Free energy of the Potts lattice gas on the honeycomb lattice

The infinite honeycomb lattice has sites A and B in each cell (x,y). The bonds are A–B, A–B(−1,0), A–B(0,−1) and their translates, where a bare letter means cell 0. Each site is empty (0, with n = 0) or holds a particle a, b or c (n = 1). sᵢⱼ is 1 for two particles of the same species and otherwise 0. The Boltzmann weight has a factor 4^sᵢⱼ for each bond. Z sums these weights on a box of N sites with free boundaries. Bound p = lim (ln Z)/N, which is −βf per site.

Bounds are rounded outwards (lower ones down, upper ones up). Gaps and percentages come from the printed numbers.

Give the states 0, a, b, c independent probabilities (1/49, 46/49, 1/49, 1/49) on every site. By Gibbs–Bogoliubov, p is at least any state's entropy plus its mean log weight, here 0.2976 + 1.3232 ln 4, so p ≥ 2.1319.

Order the sites by y, then x, then letter, and write the weight as a product of one factor W per site, which depends on that site and on a few earlier ones, its shield. Summing over the last site turns its W into a number R(shield), and so on backwards, so each site multiplies Z by between min R and max R. Moving a positive factor from some sites in one W to their translates in another leaves p unchanged, and can make R more even. Each site is numbered 0, and its shield 1, 2, … is the first k of its list, but always includes those before the semicolon, with which it interacts.
A: B(−1,0), B(0,−1); B(1,−1), B(2,−1), B(3,−1), B(−2,0)
B: A; B(1,−1), B(−1,0), B(2,−1), B(3,−1), B(−2,0)
Shield states are listed up to permuting the species.

With nothing moved, only the sites that interact with site 0 matter.
A: W = 4^(s₀₁ + s₀₂), so R(00) = 4, R(0a) = R(a0) = 3 + 4 = 7, R(aa) = 3 + 16 = 19, R(ab) = 2 + 2×4 = 10.
B: W = 4^s₀₁, so R(0) = 4, R(a) = 3 + 4 = 7.
Hence 4 × 4 ≤ e^(2p) ≤ 19 × 7, and 1.386 ≤ p ≤ 2.446.

At k = 1, move factors from 1 of A to 0 of B; 2 of A to 0 of B and 1 of B to 0 of A.
A: W = 4^(s₀₁ + s₀₂) · (1/2)^(−n₀ + n₁ + n₂), so R(00) = 1 + 3×2 = 7, R(0a) = R(a0) = 1/2 + 4 + 2 = 13/2, R(aa) = 1/4 + 8 + 2×1/2 = 37/4, R(ab) = 1/4 + 2×2 + 1/2 = 19/4.
B: W = 4^s₀₁ · 2^(2n₀ − n₁), so R(0) = 1 + 3×4 = 13, R(a) = 1/2 + 8 + 2×2 = 25/2.
Hence 19/4 × 25/2 ≤ e^(2p) ≤ 37/4 × 13, and 2.041 ≤ p ≤ 2.395.

At k = 2, move factors from 1 of A to 0 of B; 2 of A to 0 of B; 1 of B to 0 of A and 1,2 of A to 0,2 of B.
A: W = 4^(s₀₁ + s₀₂) · (6/11)^(n₁ + n₂) · (7/4)^n₀ · (5/4)^(n₁n₂) · (10/19)^s₁₂, so R(00) = 1 + 3×1.750 = 6.250, R(0a) = R(a0) = 0.545 + 3.818 + 2×0.955 = 6.273, R(aa) = 0.1957 + 5.4806 + 2×0.3425 ≈ 6.361, R(ab) = 0.372 + 2×2.603 + 0.651 = 6.229.
B: W = 4^s₀₁ · (11/6)^(2n₀) · (4/7)^n₁ · (4/5)^(n₀n₂) · (19/10)^s₀₂, so R(00) = 1 + 3×121/36 = 133/12, R(0a) = 1 + 2299/450 + 2×121/45 = 1723/150, R(a0) = 4/7 + 484/63 + 2×121/63 = 254/21, R(aa) = 4/7 + 18392/1575 + 2×484/315 = 8044/525, R(ab) = 4/7 + 1936/315 + 4598/1575 + 484/315 = 838/75.
Hence, rounding outwards, 6.229 × 133/12 ≤ e^(2p) ≤ 6.362 × 8044/525, and 2.117 ≤ p ≤ 2.290.

Next, arbitrary moved factors are optimized for each side separately, the lower one by a local search. The upper bound is then the Markov entropy decomposition, which replaces the entropy per site by that of a site given its shield. Gaps are relative to Δ = p − 1.7762, the gain over uniformly random states, which is 0.421 at the midpoint of the best bounds.
k | shield states | p ≥ | p ≤ | gap/Δ | time
1 | 7 | 2.157 | 2.371 | 51% | 0.2 s
2 | 10 | 2.165 | 2.282 | 28% | 0.2 s
3 | 30 | 2.173 | 2.245 | 17% | 0.3 s
4 | 102 | 2.182 | 2.214 | 7.6% | 0.5 s
5 | 374 | 2.185 | 2.211 | 6.2% | 2 s
6 | 1,430 | 2.191 | 2.204 | 3.1% | 31 s

Adding B(2,−1) for A and B(2,−1) for B at k = 4 divides the gap by 2.3, while adding B(3,−1) for A and B(3,−1) for B at k = 5 removes 19% of it. The Bethe approximation, 2.1818, lies 2.2% of Δ below the best lower bound. At k = 5, the upper bound is 2.446 with nothing moved, 2.371 with one-site factors, 2.217 with pairs, 2.212 with triples and 2.211 with four-site factors, as with all factors.

The local distribution that attains the k = 6 upper bound has, uncertified, ⟨sᵢⱼ⟩ = 0.694 and ⟨nᵢ⟩ = 0.962, against 0.882 and 0.980 in the product state. With an added weight w^(nᵢ) for each site, the bounds on p are these.
w | product state ≥ | k = 5 ≥ | k = 5 ≤
4/5 | 1.913 | 1.972 | 1.998
7/8 | 2.000 | 2.056 | 2.083
10/11 | 2.038 | 2.092 | 2.120
1 | 2.131 | 2.185 | 2.211
11/10 | 2.225 | 2.274 | 2.303
8/7 | 2.262 | 2.310 | 2.340
5/4 | 2.351 | 2.397 | 2.427